Closed-form bounds for kekulene in the Hubbard model

The molecule is C₄₈H₂₄, with the SMILES C1=CC2=CC3=CC=C4C=C5C=CC6=CC7=C8C=C6C5=CC4=C3C=C2C2=CC3=C4C=C5C(=CC4=CC=C3C=C12)C=CC1=CC(=C8C=C15)C=C7. Its 48 carbons, numbered in that order, have one π orbital each, and the 60 bonds are 1–2–…–38, 39–40–…–46, 47–48, 1–38, 3–24, 5–22, 8–21, 10–19, 13–18, 15–48, 16–44, 25–38, 27–36, 28–33, 30–46, 31–39, 41–46 and 43–47. The Hamiltonian is H = −t Σ hᵢⱼ + U Σ nᵢ↑nᵢ↓, where hᵢⱼ = Σσ (c†ᵢσ cⱼσ + h.c.) hops along a bond. Here t = 1 and U = 12, so energies are in units of t.

We bracket E₀, the lowest energy of this finite lattice model with 48 π electrons, from the bond graph and its spectrum. Working figures are rounded, while bounds come from interval arithmetic.

Bounds are rounded outwards (lower ones down, upper ones up), and working figures to the nearest. Gaps and percentages come from the printed bounds.

The graph is bipartite, with the 24 atoms 1, 3, 5, 7, 9, 11, 13, 15, 17, 19, 21, 23, 25, 27, 29, 31, 33, 35, 37, 40, 42, 44, 46 and 47 on one sublattice and 24 on the other, so by Lieb's theorem the ground state has spin 0. Its adjacency matrix A has no zero eigenvalues, and the eigenvalues are ±x, with x = 2.59942, 2.51457 (twice), 2.28379 (twice), 2, 1.91834, 1.59703 (twice), 1.57439, 1.50352 (twice), 1.28899 (twice), 1.23542 (twice), 1 (twice), 0.85287, 0.59740, 0.52086 (twice) and 0.43716 (twice). Dropping the repulsion gives E₀ ≥ −2Σx ≥ −68.611.

At half filling the repulsion equals 6Σ(nᵢ − 1)². Shared equally among each atom's bonds, it leaves 60 dimers, whose lowest states are singlets at w/2 − √(w²/4 + 4), with w the mean of 12/degree over the two ends.

degrees | bonds | w | energy ≥
2 and 2 | 6 | 6 | −0.6056
2 and 3 | 36 | 5 | −0.7016
3 and 3 | 18 | 4 | −0.8285

These add up to −43.8042. Give each atom all of its repulsion and half of each hop. Its d neighbours act as one orbital with hopping √d/2, so that star's lowest energy is 3 − √(9 + d). With 24 of degree 2 and 24 of degree 3, E₀ ≥ −24×0.3167 − 24×0.4642 = −18.7416.

Langer and Mattis's bound splits H − 144 by spin, into two copies of Tσ + 3Σsᵢ(nᵢσ − ½), where Tσ is one spin's hopping and sᵢ = 2nᵢ,−σ − 1 = ±1 is conserved. With s the diagonal matrix of those signs, each is at least −½tr√(A² + 9 − 3(As + sA)). Changing sign on one sublattice reverses only the last term, so by concavity it can be dropped:
E₀ ≥ 144 − tr√(A² + 9) ≈ 144 − 2(3.96951 + 2×3.91447 + 2×3.77037 + 3.60555 + 3.56090 + 2×3.39860 + 3.38802 + 2×3.35568 + 2×3.26519 + 2×3.24442 + 2×3.16228 + 3.11888 + 3.05890 + 2×3.04488 + 2×3.03168) = −18.15380, and the certified bound is E₀ ≥ −18.154.

For upper bounds, let the two spins fill the negative levels of −A with opposite staggered potentials ±Δ. At Δ = 5.8, with ω = √(x² + Δ²), each eigenvalue ±x contributes −x²/ω to the hopping energy and Δ/ω to the total staggered moment.

x | eigenvalues | ω | x²/ω | Δ/ω
2.59942 | 2 | 6.35586 | 1.06311 | 0.91254
2.51457 | 4 | 6.32163 | 1.00023 | 0.91748
2.28379 | 4 | 6.23343 | 0.83673 | 0.93047
2.00000 | 2 | 6.13514 | 0.65198 | 0.94537
1.91834 | 2 | 6.10901 | 0.60239 | 0.94942
1.59703 | 4 | 6.01585 | 0.42396 | 0.96412
1.57439 | 2 | 6.00988 | 0.41244 | 0.96508
1.50352 | 4 | 5.99171 | 0.37728 | 0.96800
1.28899 | 4 | 5.94151 | 0.27964 | 0.97618
1.23542 | 4 | 5.93011 | 0.25738 | 0.97806
1.00000 | 4 | 5.88558 | 0.16991 | 0.98546
0.85287 | 2 | 5.86237 | 0.12408 | 0.98936
0.59740 | 2 | 5.83068 | 0.06121 | 0.99474
0.52086 | 4 | 5.82334 | 0.04659 | 0.99599
0.43716 | 4 | 5.81645 | 0.03286 | 0.99717

The hopping energy is −19.52874, and the moment per atom is m = 0.965932. Each atom's double occupancy is (1 − mᵢ²)/4, and uneven moments only lower the total, so this spin-density wave's repulsion is at most 144(1 − m²) ≈ 9.64445, and E₀ ≤ −9.884. A self-consistent unrestricted determinant reaches −9.890.

A product of singlets puts the six-electron ground state on the hexagons {3, 4, 5, 22, 23, 24}, {8, 9, 10, 19, 20, 21}, {13, 14, 15, 16, 17, 18}, {25, 26, 27, 36, 37, 38}, {28, 29, 30, 31, 32, 33} and {41, 42, 43, 44, 45, 46} (at most −1.3998 each) and the two-electron one on 1–2, 6–7, 11–12, 34–35, 39–40 and 47–48 (6 − √40 = −0.3246 each). The other 18 bonds average to zero, so E₀ ≤ −10.346.

With the product of singlets, −18.154 ≤ E₀ ≤ −10.346, a gap of 75% of that state's binding energy from separate atoms. Redoing the closed-form constructions at other U, with Δ retuned (to 0, the free determinant, for U ≤ 2), gives:

U | E₀ ≥ | ≤ spin-density wave | ≤ product of singlets | gap to the best of these
0.5 | −62.963 | −62.610 | −54.244 | 0.56%
1 | −57.987 | −56.610 | −48.975 | 2.4%
2 | −49.738 | −44.610 | −39.872 | 11%
4 | −38.031 | −27.309 | −26.982 | 39%
8 | −24.935 | −14.620 | −15.121 | 65%
16 | −14.147 | −7.450 | −7.839 | 80%